How low can the lattice energy of rigid-ion Mg₂V₂O₇ be, over all crystal structures?

Ions are modelled as classical hard spheres with central point charges: Mg²⁺ of radius 0.7 Å, V⁵⁺ of radius 0.45 Å and O²⁻ of radius 1.4 Å. Two ions that don't overlap have the energy Z_i Z_j/r, with r in Å, so the unit is e²/(4πε₀ Å), about 14.4 eV. The radii only define a model, which needn't reproduce a real compound. Bound E₀, the infimum of the Ewald energy per formula unit over all periodic arrangements with the composition Mg₂V₂O₇, at any density and with any cell.

Bounds are rounded outwards (lower ones down, upper ones up). Gaps come from the printed bounds.

Onsager spreads each charge over its ion's surface. By Newton's theorem no pair energy changes, and the total with the self-energies Z²/(2R) is a nonnegative field energy. So E₀ ≥ −(8/0.7 + 50/0.45 + 28/1.4)/2 ≈ −(11.4286 + 111.1111 + 20)/2 ≥ −71.3. Shells of like sign may overlap, since that only lowers their repulsion. So the cations' shells can grow by δ if the anions' shrink by δ. The best δ solves 8/(0.7 + δ)² + 50/(0.45 + δ)² = 28/(1.4 − δ)², and δ = 0.63 gives E₀ ≥ −(8/1.33 + 50/1.08 + 28/0.77)/2 ≈ −(6.015 + 46.2963 + 36.3636)/2 ≥ −44.4.

The contact distances are Mg–Mg 1.4, Mg–V 1.15, Mg–O 2.1, V–V 0.9, V–O 1.85, O–O 2.8, and the radius ratios are 0.50 and 0.32. Each structure type (or its antitype) below has its free parameters tuned within a range and is shrunk until ions touch. Only the nearest shells are listed.
type | O around Mg | O around V | touching, to 0.5% | volume (Å³) | E, at most
pyrochlore | 2 at 2.29, 6 at 2.72 | 6 at 1.98, 6 at 3.80 | O–O | 148 | −33.01
The first is Fd-3m (origin choice 1) with a = 10.57, Mg at (5/8, 5/8, 5/8), V at (1/8, 1/8, 1/8), O at (0.188, 0, 0) and (1/2, 1/2, 1/2).
The pyrochlore type lies 11.39 above the better smearing bound. No shells overlap in it, so all of that is field energy.

More generally, replace each pair energy by a smooth h_ij(r) that is no larger beyond contact. If the matrix of Fourier transforms ĥ_ij(k) is positive semidefinite, the sum of h over all pairs and self-pairs is a sum of squares over k, so E₀ ≥ −[2h_MgMg(0) + 2h_VV(0) + 7h_OO(0)]/2. A semidefinite program takes h_ij as a Gaussian-smoothed pair energy plus a polynomial in r² times a Gaussian, and interval arithmetic verifies it. Its dual is the relaxed optimum, a set of neighbour shells (uncertified, and counted only above 0.02 neighbours) that no crystal need have. Gaps are relative to the best lattice energy found.
method | O touching Mg | O touching V | h_MgMg(0), h_VV(0), h_OO(0) | lower bound | gap | seconds (per Gaussian width)
ionic radii | – | – | 5.714, 55.556, 2.857 | −71.3 | 116% | –
shifted radii | – | – | 3.008, 23.148, 5.195 | −44.4 | 35% | –
degree 3 | 2.64 | 7.46 | 2.221, 16.135, 5.386 | −37.21 | 13% | 0.5
degree 7 | 2.66 | 6.81 | 2.276, 16.581, 4.984 | −36.31 | 10% | 0.9
degree 15 | 2.63 | 6.75 | 2.274, 16.562, 4.971 | −36.24 | 9.8% | 1.7
degree 23 | 2.63 | 6.75 | 2.274, 16.565, 4.969 | −36.24 | 9.8% | 2.9
So −36.24 ≤ E₀ ≤ −33.01.

nearest shells | relaxed optimum | pyrochlore type
Mg around Mg | 4.96 at 3.90, 3.62 at 4.76 | 6 at 3.74, 12 at 6.47
V around Mg | 1.95 at 3.66, 0.28 at 6.44 | 6 at 3.74, 6 at 5.28
O around Mg | 2.63 at 2.10, 8.42 at 3.99 | 2 at 2.29, 6 at 2.72
V around V | 9 at 3.42, 4.64 at 4.20 | 6 at 3.74, 12 at 6.47
O around V | 6.75 at 1.85, 25.4 at 3.74 | 6 at 1.98, 6 at 3.80
O around O | 12.5 at 2.80, 12 at 4.24 | 6.86 at 2.80–2.81, 1.71 at 3.30
Without the hard cores between like charges, the bound falls to −39.70, and the optimum has O–O pairs at 2.05.